Exactly solvable pieces for the spin-1/2 Heisenberg model on a bond-depleted square lattice, J = (2/3, 1/2, 1/2, 1)

Spins 1/2 sit on an infinite square lattice with 1/3 of its bonds removed. Its 2D cell has six sites (A, B1, B2, C1, C2, D), and B1(−1,0) is B1 shifted by (−1,0) cells. Each cell's eight bonds form four symmetry classes:
class 1, J₁ = 2/3: B1–C1, B2–C2 (making dimers)
class 2, J₂ = 1/2: A–B1(−1,0), A–B2 (making three-site paths)
class 3, J₃ = 1/2: C1–D, C2–D(0,−1) (making three-site paths)
class 4, J₄ = 1: A–B1, A–B2(−1,0) (making three-site paths)
H = Σ J Sᵢ·Sⱼ counts each bond once, with ħ = 1. Bound the ground-state energy per site, e.

Decimal bounds are rounded outwards (lower ones down, upper ones up). Gaps and percentages come from the printed numbers.

Let cₖ be the mean of ⟨S·S⟩ over class k. The classes have 1/3, 1/3, 1/3 and 1/3 bonds per site, so e = (2/9)c₁ + (1/6)c₂ + (1/6)c₃ + (1/3)c₄. An operator inequality on a small piece, averaged over its symmetry copies, constrains c₁, c₂, c₃ and c₄ in any state. Minimizing e under such constraints gives a lower bound. A piece's sites are numbered as listed, and a sum of spins shares its letter with its quantum number.

Single bonds allow −3/4 ≤ c₁, c₂, c₃, c₄ ≤ 1/4, so e ≥ −2/3, with the optimum c = (−3/4, −3/4, −3/4, −3/4).

Stars.
(a) On the two-arm star {B1, A, C1}, K = S₂+S₃ and T = S₁+K give S₁·K = (1/2)T(T+1) − (1/2)K(K+1) − 3/8, with minimum −1 at (K, T) = (1, 1/2) (next 0 at (0, 1/2), then 1/2 at (1, 3/2)). Its bonds 1–3 (class 1) and 1–2 (class 4) give c₁ + c₄ ≥ −1, which the last optimum's −3/2 violates.
(b) The two-arm star {C1, B1, D} has the levels of (a). Its bonds 1–2 (class 1) and 1–3 (class 3) give c₁ + c₃ ≥ −1, which the last optimum's −3/2 violates.
(c) On the three-arm star {A, B1, B2, B2(−1,0)}, K = S₂+S₃+S₄ and T = S₁+K give S₁·K = (1/2)T(T+1) − (1/2)K(K+1) − 3/8, with minimum −5/4 at (K, T) = (3/2, 1) (next −3/4 at (1/2, 0), then 1/4 at (1/2, 1)). Its bonds 1–3 (class 2) and 1–2, 1–4 (class 4) give c₂ + 2c₄ ≥ −5/4, which the last optimum's −9/4 violates.
(d) The three-arm star {B1, A, C1, A(1,0)} has the levels of (c). Its bonds 1–3 (class 1), 1–4 (class 2) and 1–2 (class 4) give c₁ + c₂ + c₄ ≥ −5/4, which the last optimum's −9/4 violates.
By (a), (b), (c) and (d), e = (1/36)(c₁ + c₄) + (1/6)(c₁ + c₃) + (5/36)(c₂ + 2c₄) + (1/36)(c₁ + c₂ + c₄) ≥ −1/36 − 1/6 − 25/144 − 5/144 = −29/72, now at c = (−1/2, −1/4, −1/2, −1/2).

Complete multipartite pieces.
(e) On the square {A, A(1,0), B1, B2} (opposite corners first), K = S₁+S₂, L = S₃+S₄ and T = K+L give K·L = (1/2)T(T+1) − (1/2)L(L+1) − (1/2)K(K+1), with minimum −2 at (K, L, T) = (1, 1, 0) (next −1 at (1, 1, 1)). Its bonds 1–4, 2–3 (class 2) and 1–3, 2–4 (class 4) give 2c₂ + 2c₄ ≥ −2, which the last optimum's −3/2 satisfies.
They gain nothing, as c = (−1/2, −1/4, −1/2, −1/2) still satisfies the one inequality kept for these pieces.

Trial states give upper bounds.
Put B1, B2 and D down and A, C1 and C2 up in every cell. Then 2 of 2, 2 of 2, 2 of 2 and 2 of 2 bonds are antiparallel, so c = (−1/4, −1/4, −1/4, −1/4) and e ≤ −2/9 < −0.2222.
On each antiparallel bond of class 1, 3 or 4, with i up and j down, now apply exp(−2iθ SˣᵢSʸⱼ), and write s = sin θ, u = cos θ. These gates commute, and a partner of spin S shortens a site's mean spin by u^(2S). Summing 2S over a site's partners gives m = 2. With g = uᵐ⁻¹, a gated bond's ⟨S·S⟩ is multiplied by gᵢgⱼ + s(gᵢ + gⱼ), and any other's by u^(2S) for each partner that its ends don't share:
  c₁ = −(1/4)u² − (1/2)su
  c₂ = −(1/4)u⁴
  c₃ = −(1/4)u² − (1/2)su
  c₄ = −(1/4)u² − (1/2)su
At s = 0.47, c ≈ (−0.4022, −0.1517, −0.4022, −0.4022) and e ≤ −0.3157.
Or isolate the bond {A, B1}, the bond {B2, C2} and the bond {C1, D}, repeated in every cell. Rotation-averaged ground states make all other bonds vanish. So e ≤ (−3/4 − 1/2 − 3/8)/6 = −13/48 < −0.2708.

Each row keeps the pieces above it, except in the last column. Gaps run from the exact fractions above to the −0.3157 of the gated state, relative to its magnitude.
pieces added | inequalities kept for these pieces (the strongest for each left side) | e ≥ | gap | e ≥ from these and single bonds
single bonds | 8 | −0.6667 | 111% | −0.6667
stars | 10 | −0.4028 | 28% | −0.4028
complete multipartite pieces | 1 | −0.4028 | 28% | −0.5834
The last column also rests on:
  for complete multipartite pieces, e = (2/9)c₁ + (1/6)c₃ + (1/6)c₄ + (1/12)(2c₂ + 2c₄) ≥ −1/6 − 1/8 − 1/8 − 1/6 = −7/12
Of the inequalities kept in all rows together, six aren't printed above, as no bound in the table needs them.

So −0.4028 ≤ e ≤ −0.3157. The gated state leaves slack 0.1956 in (a), 0.1956 in (b), 0.2939 in (c) and 0.2939 in (d). Multiplied by 1/36, 1/6, 5/36 and 1/36, that is 6%, 37%, 47% and 9% of the gap of 0.0871 (99% in all, owing to rounding). With e ≤ −0.3157, the inequalities above force c₁ ≤ 0.080; c₃ ≤ 0.023; c₄ ≤ 0.014.

Varying J₁ alone also uses:
  2c₃ ≥ −1, from equal weights on the two-arm star {D, C1, C2(0,1)}
The bound is then a broken line:
J₁ | optimal c | e ≥
0 to 3/2 | (−1/2, −1/4, −1/2, −1/2) | −7/24 − (1/6)J₁
3/2 to 2 | (−3/4, −1/4, −1/4, −1/4) | −1/6 − (1/4)J₁